Rydberg blockade on a 10-site fragment of the body-centred cubic lattice, at detuning Δ = 1.5

Among 10 atoms, the blockaded pairs are 1–2, 1–3, 2–6, 2–7, 3–6, 3–7, 3–8, 4–8, 4–9, 5–8, 5–9, 8–10, 9–10. No such pair may be doubly excited. In units of half the Rabi frequency, H = −Σ σˣᵢ − Δk on the allowed configurations, where k counts excited atoms and Δ = 1.5. Bound the lowest energy E₀.

Bounds, including those on Hψ/ψ, ⟨k⟩ and the cliques' levels, are rounded outwards (lower ones down, upper ones up). Widths come from the printed bounds.

Keeping the blockade only inside the cliques {1}, {2,6}, {3,7}, {4,9}, {5}, {8,10} enlarges the space, which can only lower the energy. Each clique is then a superatom whose drive grows as √size, with lowest level −(1.5 + √(2.25 + 4×2))/2 > −2.351 and −(1.5 + √(2.25 + 4×1))/2 = −2, so E₀ ≥ −4×2.351 − 2×2 = −13.404.

Off-diagonal elements are ≤ 0, so E₀ ≥ min Hψ/ψ for any ψ > 0 (Barta). The N(k) configurations with k excitations leave at most F(k) atoms free to be excited. Take ψ = 1.34ᵏ. Then Hψ/ψ (last column) is lowest for an excited set that leaves the most free:
k | N | such a set | its free atoms | F | −k/1.34 − 1.5k − 1.34F ≥
0 | 1 | {} | {1…10} | 10 | −13.4
1 | 10 | {1} | {4…10} | 7 | −11.63
2 | 32 | {1,6} | {4,5,7,8,9,10} | 6 | −12.54
3 | 40 | {1,6,7} | {4,5,8,9,10} | 5 | −13.44
4 | 25 | {1,4,5,6} | {7,10} | 2 | −11.67
5 | 8 | {1,4,5,6,7} | {10} | 1 | −12.58
6 | 1 | {1,4,5,6,7,10} | {} | 0 | −13.48
So this ψ gives E₀ ≥ −13.48. From above, ψ = 2.3ᵏ weights the rows by N×5.29ᵏ ≈ 1, 52.9, 895, 5921, 19,578, 33,141, 21,915. The unrounded weights give ⟨k⟩ ≥ 4.847, so E₀ ≤ −(1.5 + 2/2.3)⟨k⟩ ≤ −11.48.

Now let ψ be any function of k. Barta gives E₀ ≥ −12.51 if every ratio r(k) = ψ(k+1)/ψ(k) has F(k)r(k) ≤ 12.51 − 1.5k − k/r(k−1). Rounding each down:
  r(0) = 12.51/10 → 1.251
  r(1) = (12.51 − 1.5 − 1/1.251)/7 → 1.458
  r(2) = (12.51 − 3 − 2/1.458)/6 → 1.356
  r(3) = (12.51 − 4.5 − 3/1.356)/5 → 1.159
  r(4) = (12.51 − 6 − 4/1.159)/2 → 1.529
  r(5) = (12.51 − 7.5 − 5/1.529)/1 → 1.739
and finally 12.51 − 9 − 6/1.739 ≈ 0.060 ≥ 0. This is a tridiagonal eigenproblem with squared off-diagonals (k+1)F(k) = 10, 14, 18, 20, 10, 6. Rayleigh's upper bound replaces F(k) by its mean (k+1)N(k+1)/N(k), giving 10, 2²×32/10 ≈ 12.8, 3²×40/32 ≈ 11.3, 4²×25/40 ≈ 10.0, 5²×8/25 ≈ 8.00, 6²×1/8 ≈ 4.50.

Or each excited atom brings its own factor:
atoms | neighbours | factor | true occupation ≈
1, 4, 5, 6, 7, 10 | 1: {2,3} | 1.69 | 0.80
2, 9 | 2: {1,6,7} | 0.61 | 0.001
3, 8 | 3: {1,6,7,8} | 0.61 | 0.001
Of the 117 configurations, none is worse than the first of these three:
  none excited, all free: −6×1.69 − 4×0.61 ≥ −12.580
  {1,6,7} excited, {4,5,8,9,10} free: −4.5 − 3/1.69 − 3×1.69 − 2×0.61 ≥ −12.566
  {1,6,7,8,9} excited, none free: −7.5 − 3/1.69 − 2/0.61 ≥ −12.554
So E₀ ≥ −12.580, against −13.48 with one factor.

Barta's and Rayleigh's bounds, each optimized separately, with parameters counted after symmetry and widths relative to the 3.00921 that driving provably gains below −9:
  ψ(k), from the two tridiagonal eigenvalues (6 parameters): [−12.5002, −11.4960], 33%
  a factor per excited atom (3 parameters): [−12.5580, −12.0079], 18%
  × a function of k (8 parameters): [−12.1865, −12.0081], 5.9%
  × a factor per free atom (11 parameters): [−12.0161, −12.0091], 0.23%
  × second-neighbour pair factors (13 parameters): [−12.00922, −12.00921], <0.001%
  eigenvector (all 117 configurations): [−12.00922, −12.00921]

Eigenvectors also give E₀ ≥ −10.8424 at Δ = 1.25 and −13.2278 at 1.75. By concavity in Δ, the ground state's ⟨k⟩ lies between 4(12.00921 − 10.8424) = 4.66724 and 4(13.2278 − 12.00921) = 4.87436.